Partition function of an Ising antiferromagnet on a 3×3 grid with both diagonals

Spins σ = ±1 on sites a to i have H = −ΣJσσ′ over 20 bonds.
J = −1: ab, ad, ae, bc, bf, ce, cf, de, dg, eg, eh, ei, fh, fi, gh, hi
J = −2: bd, be, dh, ef
Bound ln Z at kT = 2.

Bounds are rounded outwards (lower ones down, upper ones up), and the gaps between them come from the printed numbers.

As a trial state, keep only the tree ae, bc, bd, dh, ef, eg, fh, hi. Correlations multiply along it, with t₁ = tanh(1/2) = 0.4621 and t₂ = tanh(1) = 0.7616, so the other bonds' J⟨σσ⟩ are: ab via efhd, t₁²t₂³; ad via efh, −t₁²t₂²; be via dhf, −2t₁t₂³; bf via dh, t₁t₂²; ce via bdhf, t₁²t₂³; cf via bdh, −t₁²t₂²; de via hf, t₁t₂²; dg via hfe, −t₁²t₂²; eh via f, −t₁t₂; ei via fh, t₁²t₂; fi via h, −t₁²; gh via ef, t₁²t₂. Gibbs–Bogoliubov adds (−t₁² − t₁t₂ + 2t₁²t₂ + 2t₁t₂² − 3t₁²t₂² − 2t₁t₂³ + 2t₁²t₂³)/T to 9 ln 2 + 5 ln cosh(1/2) + 3 ln cosh(1), so ln Z ≥ 7.992. Retuning the tree's correlations gives 8.037, with fh moving most, to −0.19.

If a random tree contains each bond with probability ρ, then H is the mean of tree models with couplings J/ρ, and convexity bounds ln Z from above. With the three trees
ab, be, cf, de, dh, eg, ei, fh
ae, bc, bd, bf, dg, ef, eh, hi
ad, bd, be, ce, dh, ef, fi, gh
equally likely, ln Z ≤ 9 ln 2 + 8 ln cosh(3/2) ≤ 13.082. Weighting all spanning trees by Π|J| makes ρ = |J| times the effective resistance: it runs from about 0.24 on de to 148/283 on dh. The unrounded values give 13.190.

Any n sites can hold Σρ ≤ n − 1, and within that limit the best ρ evens out |J|/ρ. The densest part is the whole graph, with Σ|J| = 24 for eight tree bonds. So ln Z ≤ 9 ln 2 + 8 ln cosh(3/2) ≤ 13.082, whatever the signs.

Splitting Z by the relative signs of some spins merges them into one, which feels the sum of their fields. Each line bounds one branch's ln Z with its own best ρ, after any constant ΣJσσ′/T among the merged spins.
b = e: field −2a − 2c − 3d − 3f − g − h − i; −1 + 8 ln 2 + 3 ln cosh(5/3) + 4 ln cosh(3/2) ≤ 10.993
b = −e: field −d + f + g + h + i; 1 + 8 ln 2 + 5 ln cosh(6/5) + 2 ln cosh(1/2) ≤ 9.754
b = e = f: field −2a − 3c − 3d − g − 2h − 2i; −5/2 + 7 ln 2 + 2 ln cosh(7/4) + 4 ln cosh(3/2) ≤ 7.947
b = e = −f: field −2a − c − 3d − g; 1/2 + 7 ln 2 + 2 ln cosh(3/2) + 2 ln cosh(5/4) + 2 ln cosh(1/2) ≤ 8.575
b = −e = f: field −c − d + g; 3/2 + 7 ln 2 + 3 ln cosh(1) + 3 ln cosh(1/2) ≤ 8.014
b = −e = −f: field c − d + g + 2h + 2i; 1/2 + 7 ln 2 + 4 ln cosh(11/8) + 2 ln cosh(1/2) ≤ 8.568
b = e = f = h: field −2a − 3c − 5d − 2g − 3i; −7/2 + 6 ln 2 + ln cosh(5/2) + 4 ln cosh(3/2) ≤ 5.895
b = e = f = −h: field −2a − 3c − d − i; −3/2 + 6 ln 2 + ln cosh(3/2) + 2 ln cosh(1) + 2 ln cosh(1/2) ≤ 4.623
b = e = −f = h: field −2a − c − 5d − 2g − i; 1/2 + 6 ln 2 + ln cosh(5/2) + 2 ln cosh(3/2) + 2 ln cosh(1/2) ≤ 8.424
b = e = −f = −h: field −2a − c − d + i; 1/2 + 6 ln 2 + 2 ln cosh(1) + 3 ln cosh(1/2) ≤ 5.887
b = −e = f = h: field −c − 3d − i; 3/2 + 6 ln 2 + ln cosh(3/2) + 4 ln cosh(1/2) ≤ 6.995
b = −e = f = −h: field −c + d + 2g + i; 3/2 + 6 ln 2 + 2 ln cosh(1) + 3 ln cosh(1/2) ≤ 6.887
b = −e = −f = h: field c − 3d + i; 3/2 + 6 ln 2 + ln cosh(3/2) + 4 ln cosh(1/2) ≤ 6.995
b = −e = −f = −h: field c + d + 2g + 3i; −1/2 + 6 ln 2 + ln cosh(3/2) + 2 ln cosh(1) + 2 ln cosh(1/2) ≤ 5.623
The table sums Z over these branches and those of further splits, giving each its own retuned tree for the lower bound. The spins are picked greedily for the upper bound, in an untimed search. Gaps are relative to ln Z − 9 ln 2, which by enumeration is 2.179.
spins merged | ln Z ≥ | ln Z ≤ | gap | time
be | 8.266 | 11.248 | 137% | 0.08 s
bef | 8.351 | 9.706 | 62% | 0.1 s
befh | 8.399 | 9.085 | 31% | 0.1 s
befhd | 8.416 | 8.417 | 0.046% | 0.03 s

Of 16 rings of 3 bonds, all are frustrated; of 29 rings of 4 bonds, none is frustrated. Enumeration gives the levels −10 (×6), −8 (×28), −6 (×60), −4 (×80), … and ln Z = 8.417. Bethe's choice ρ = 1 gives 9.895, which the bounds already show to be too high. At other temperatures, without branching, ln Z is bounded as follows.
T | tree ≥ | exact | reweighted ≤
8 | 6.37 | 6.44 | 6.79
4 | 6.75 | 6.93 | 8.31
1 | 11.94 | 12.41 | 24.72
1/2 | 21.45 | 21.88 | 48.70